Bounds on the pair-binding energy of a 12-site piece of the triangular lattice in the attractive Hubbard model

The sites, with one orbital each, lie on a triangular grid:

   1   2   3
 4       5   6   7
   8           9
    10  11  12

The 15 nearest-neighbour bonds are 1–2–3, 5–6–7, 10–11–12, 1–4, 2–5, 3–5, 3–6, 4–8, 6–9, 7–9, 8–10 and 9–12. The Hamiltonian is H = −t Σ hᵢⱼ + U Σ nᵢ↑nᵢ↓, where hᵢⱼ = Σσ (c†ᵢσ cⱼσ + h.c.) hops along a bond. Here t = 1 and U = −8, so energies are in units of t.

E(N) is the lowest energy of this finite lattice model with N electrons and any spin. We bound Δ = E(10) + E(8) − 2E(9).

Bounds are rounded outwards (lower ones down, upper ones up). Differences and percentages come from the printed numbers.

The one-electron levels are −2.9265, −1.9187, −1.8154, −1.0533, −0.7224, 0.2191, 0.6147, 1, 1.1100, 1.6316, 1.7660 and 2.0949, so nine free electrons leave an open shell, with one in the orbital at −0.7224. Site by site, the frontier orbital is (0.46, 0.29, −0.13, 0.05, −0.13, −0.25, −0.10, −0.43, 0.18, −0.36, 0.17, 0.48) at −0.7224.

energy | N = 8 | N = 9 | N = 10 | second difference
free electrons | −15.4278 | −16.1502 | −16.8726 | 0.0000
least interaction energy | −32 | −32 | −40 | −8
best determinant found (upper bounds) | −34.898 | −36.933 | −43.367 | −4.399
Lanczos vector (upper bounds) | −36.402 | −38.450 | −44.733 | −4.235

The Lanczos vectors have spins 0, 1/2 and 0. To prove Δ < 0, a lower bound on E(9) must exceed the mean of its neighbours' upper bounds, −40.5675. For each N we minimize ⟨H⟩ over moments for which ⟨A†B⟩ is a positive semidefinite matrix and ⟨A†(Σnᵢ − N)⟩ = 0, averaging over the symmetry (3↔5), and verify the dual solution in interval arithmetic. For N = 9 every multiplet has a member with total Sᶻ = ½, so that is fixed too. Rung 0 draws A and B from 1, cᵢσ, nᵢ, nᵢ↑nᵢ↓, cᵢ↑cᵢ↓ and the spins Sᵢ, and each later rung adds a family, all together with adjoints, spin-rotated images and i ↔ j.

rung | added | most moments | seconds | E(8) ≥ | E(9) ≥ | E(10) ≥ | Δ ≥ | Δ ≤
0 | – | 758 | 0.7 | −47.428 | −48.151 | −56.873 | −27.401 | 15.167
1 | nᵢ↓cᵢ↑ on the 12 sites | 1092 | 1.1 | −37.326 | −40.406 | −45.908 | −6.334 | −0.323
2 | c†ⱼ↓cᵢ↑cᵢ↓ on the 15 bonds | 2546 | 9.3 | −37.196 | −39.965 | −45.749 | −6.045 | −1.205

Rung 1 is the first to prove Δ < 0, so no chemical potential makes N = 9 the ground state. Moving one electron between two separate copies that hold 9 each lowers their total energy by 1.205 to 6.045. The last brackets on the three energies are 0.794, 1.515 and 1.016 wide, which makes that on Δ 4.840 wide, or 114% of the trial states' |Δ|.

Rung 2 gives these bounds when it is told less about the sector. With only the mean number fixed, it admits an equal mixture of 8 and 10 electrons, so no list of operators could prove Δ < 0.

rung 2 with | E(8) ≥ | E(9) ≥ | E(10) ≥ | Δ ≥ | Δ ≤
no condition on Sᶻ | −37.196 | −41.509 | −45.749 | −6.045 | 1.883
only ⟨Σnᵢ⟩ = N | −37.196 | −41.509 | −45.749 | −6.045 | 1.883

These are some of the last rung's uncertified moments, with the symmetry-averaged trial states' in brackets.

moment | N = 8 | N = 9 | N = 10
⟨n₁⟩ | 0.637 (0.530) | 0.817 (1.045) | 0.884 (1.171)
⟨n₂⟩ | 0.762 (0.649) | 0.799 (0.808) | 0.869 (0.636)
⟨n₃⟩ | 0.599 (0.623) | 0.594 (0.503) | 0.713 (0.699)
⟨n₄⟩ | 0.694 (0.954) | 0.807 (0.537) | 0.904 (0.764)
⟨n₆⟩ | 0.812 (0.643) | 0.817 (0.867) | 0.861 (0.693)
⟨n₇⟩ | 0.414 (0.517) | 0.545 (0.457) | 0.615 (0.694)
⟨n₈⟩ | 0.685 (0.570) | 0.810 (1.199) | 0.893 (1.052)
Σ⟨nᵢ↑nᵢ↓⟩ | 3.448 (3.486) | 3.594 (3.574) | 4.424 (4.451)

Around other electron numbers, rung 2 gives:

N | E(N) ≥ | E(N) ≤ | Δ ≥ | trial Δ | Δ ≤
5 | −22.543 | −21.235 | – | – | –
6 | −28.370 | −27.733 | 1.471 | 4.252 | 5.526
7 | −31.452 | −29.979 | −5.608 | −4.177 | −1.231
8 | −37.196 | −36.402 | 1.387 | 4.375 | 5.963
9 | −39.965 | −38.450 | −6.045 | −4.235 | −1.205
10 | −45.749 | −44.733 | 1.382 | 4.438 | 6.470
11 | −48.119 | −46.578 | −6.441 | −4.245 | −1.163
12 | −53.848 | −52.668 | 1.268 | 4.498 | 6.858
13 | −55.949 | −54.260 | – | – | –